Delsarte–Yudin and Cohn–Woo three-point bounds for 47 particles on the sphere S⁶ with the Coulomb repulsion 1/r

N = 47 classical particles lie on the unit sphere in ℝ⁷, and r is the chord between two. The energy E sums 1/r over all 1081 pairs, and E₀ is its minimum.

Bounds are rounded outwards (lower ones down, upper ones up). The percentages that pairs and triples leave or close come from the printed bounds, and shares of the slack are rounded so that they add up.

With t = x·y = 1 − r²/2, a pair has f(t) = 1/(2 − 2t)^(1/2). The zonal polynomials of S⁶ are P₁ = t, P₂ = (7t² − 1)/6, P₃ = (3t³ − t)/2, P₄ = (33t⁴ − 18t² + 1)/16, P₅ = (143t⁵ − 110t³ + 15t)/48, … By the addition theorem, each structure factor S_k = 1 + (2/47) Σ_pairs P_k(t) is a sum of squares. For h = Σ c_k P_k,
E = 1104.5 c₀ − 23.5 h(1) + Σ_pairs (f − h) + 23.5 Σ_(k≥1) c_k S_k,
so E₀ ≥ 1104.5 c₀ − 23.5 h(1) if h ≤ f and c₁, c₂, … ≥ 0.

Where should h touch f? The uniform moments are ⟨t^j⟩ = 0, 1/7, 0, 1/21, 0, … If S₁ to S_m vanished, a particle's 46 partners would have Σ t^j = 47⟨t^j⟩ − 1 = −1, 40/7, −1, 26/21, −1, … up to j = m. Rule m, the Gauss or Radau quadrature for these sums, puts w partners at each root t of a polynomial. As f's derivatives are nonnegative, its Hermite interpolant there is an h ≤ f. Each has c_k ≥ 0, and proves E₀ ≥ 23.5 Σ w f. The last column is the rule's own 1 + Σ w P_(m+1)(t), which no real configuration can make negative. All entries are calculated from the unrounded t and w.
m | polynomial | t (w) | f(t) | lower bound | S_(m+1)
1 | 46t + 1 | −0.022 (46) | 0.6995 | 756.2 | −6.6
2 | (t + 1)(105t − 11) | −1 (5.27), 0.105 (40.73) | 0.5000, 0.7473 | 777.2 | −6.3
3 | 91t² + 14t − 11 | −0.433 (19.44), 0.279 (26.56) | 0.5907, 0.8328 | 789.70 | −0.81
4 | (t + 1)(99t² + 6t − 11) | −1 (0.66), −0.365 (21.14), 0.304 (24.21) | 0.5000, 0.6052, 0.8478 | 790.651 | 0.81
At m = 5, 36t³ + 63t² + 2t − 7 has a root outside (−1, 1). Rule 4 has S₆ = 3.2, S₇ = −0.018, S₈ = 0.81, S₉ = 0.53, S₁₀ = 1.9. Imposing S_k ≥ 0 up to k = 18 gives 790.653.

For an explicit h of degree 4, round the nodes to −1, −0.4, −0.4, 0.3, 0.3 (doubled where h is tangent). Calculated unrounded and shown to 6 decimals, f's divided differences are
order 0: 0.5, 0.597614, 0.597614, 0.845154, 0.845154
order 1: 0.162691, 0.213434, 0.353629, 0.603682
order 2: 0.084572, 0.200278, 0.357219
order 3: 0.089005, 0.224201
order 4: 0.103997
h = 0.5 + 0.162691(t + 1) + 0.084572(t + 1)(t + 0.4) + 0.089005(t + 1)(t + 0.4)² + 0.103997(t + 1)(t + 0.4)²(t − 0.3)
= 0.705768 + 0.353224t + 0.288459t² + 0.245t³ + 0.103997t⁴
= 0.751929 + 0.434891 P₁ + 0.295873 P₂ + 0.163333 P₃ + 0.050423 P₄.
Here f − h = (t + 1)(t + 0.4)²(t − 0.3)² f⁽⁵⁾(ξ)/120 ≥ 0, h(1) = 1.696449 and E₀ ≥ 790.63.

Could real particles follow rule 4? Call its shells A, B, C. The polynomials ℓ_a = Σ ℓ_ak P_k that are 1 on shell a and 0 on the others are 0.0383 + 0.0732 P₁ + 1.0348 P₂, 0.38 − 1.6364 P₁ − 2.0165 P₂, 0.5816 + 1.5632 P₁ + 0.9816 P₂. Sums of their products would be uniform averages, so a pair in shell c, at t, would carry 47 Σ ℓ_ak ℓ_bk P_k(t)/n_k − ℓ_a(1)δ_bc − ℓ_b(1)δ_ac triangles with the other sides a and b, where n_k = 1, 7, 27 counts harmonics. The table uses the unrounded t and ℓ, and takes each triangle on one of its sides.
ab on c | Gram determinant | count
AA on A | −4 | −0.395
AB on A | −1.863 | 1.129
AC on A | −0.484 | −1.078
BB on A | −0.533 | −4.113
BC on A | −0.004 | 24.119
CC on A | −0.371 | 1.169
BB on B | 0.503 | 6.692
BC on B | 0.722 | 13.571
CC on B | 0.614 | 9.892
CC on C | 0.778 | 14.543
The count is negative for AA on A, AC on A and BB on A. The count is positive, although a negative determinant forbids the triangle, for AB on A, BC on A and CC on A.

For three distinct particles x, y, z let u = x·y, v = x·z, p = y·z − uv and q = (1 − u²)(1 − v²). The zonal polynomials of the azimuths about x become Q₀ = 1, Q₁ = p, Q₂ = (6p² − q)/5, Q₃ = (8p³ − 3pq)/5, Q₄ = (80p⁴ − 48p²q + 3q²)/35, Q₅ = (24p⁵ − 20p³q + 3pq²)/7, … Averaged over triples, M_k[i, j] = 45⟨u^i v^j Q_k⟩ + ⟨u^(i+j) (1 − u²)^k⟩ is positive semidefinite, by the same addition theorem, and the Gram determinant requires q ≥ p². A semidefinite program adds this up to total degree D, and interval arithmetic verifies its bound.
D | moments | nearest shells t (w) with w > 0.06, uncertified | lower bound | seconds
8 | 40 | −1 (0.4), −0.9 (0.5), −0.36 (21.1), 0.3 (24.1), 0.55 (0.1) | 790.724 | 0.2
10 | 66 | −1 (0.3), −0.85 (0.6), −0.37 (18.5), −0.21 (2.8), 0.31 (23.7) | 790.799 | 0.3
12 | 101 | …, −0.81 (0.2), −0.56 (3), −0.32 (18.6), 0.14 (1.3), 0.32 (22.5) | 790.839 | 2.9
14 | 146 | …, −0.61 (2.1), −0.34 (18.4), −0.13 (1.3), 0.16 (2.3), 0.32 (21.5) | 790.869 | 6.8
16 | 203 | …, −0.43 (2.5), −0.32 (17), 0.13 (0.8), 0.25 (5), 0.33 (18.1) | 790.874 | 23

The best of 1000 numerical descents has, numerically, 10 kinds of site, with t from −0.995 to 0.498. Its verified energy gives 790.874 ≤ E₀ ≤ 791.072. Random positions average 823.62, so the correlation energy (the amount that the upper bound saves) is 32.55. Pairs alone leave 1.3% of the correlation energy. Triples close 16.9% of that at D = 8, 34.8% at D = 10, 44.4% at D = 12, 51.6% at D = 14 and 52.7% at D = 16, leaving 0.61%.

At D = 10 the gain over pairs (uncertified) falls to 86% without M₀, 17% without M₁, 42% without M₂ and 30% without M₃. It stays above 95% without any one of q ≥ p², M₄ and M₅. At D = 16, S₁ to S₈ are 0, 0.00049, 0, 0.056, 0.94, 2.7, 0.37, 0.74 in the relaxed optimum (where 0 means under 10⁻⁴) and 1.4×10⁻⁶, 0.0023, 0.0029, 0.11, 0.95, 2.6, 0.41, 0.73 in the trial. On the trial, the certificate's slack comes from M₃ (39%), penalized triangles (31%), M₂ (12%), M₁ (9%), M₄ (7%) and smaller terms (2%). No pair's slack can exceed the gap, so interval bounds on it show that a ground state has every r ≥ 0.33.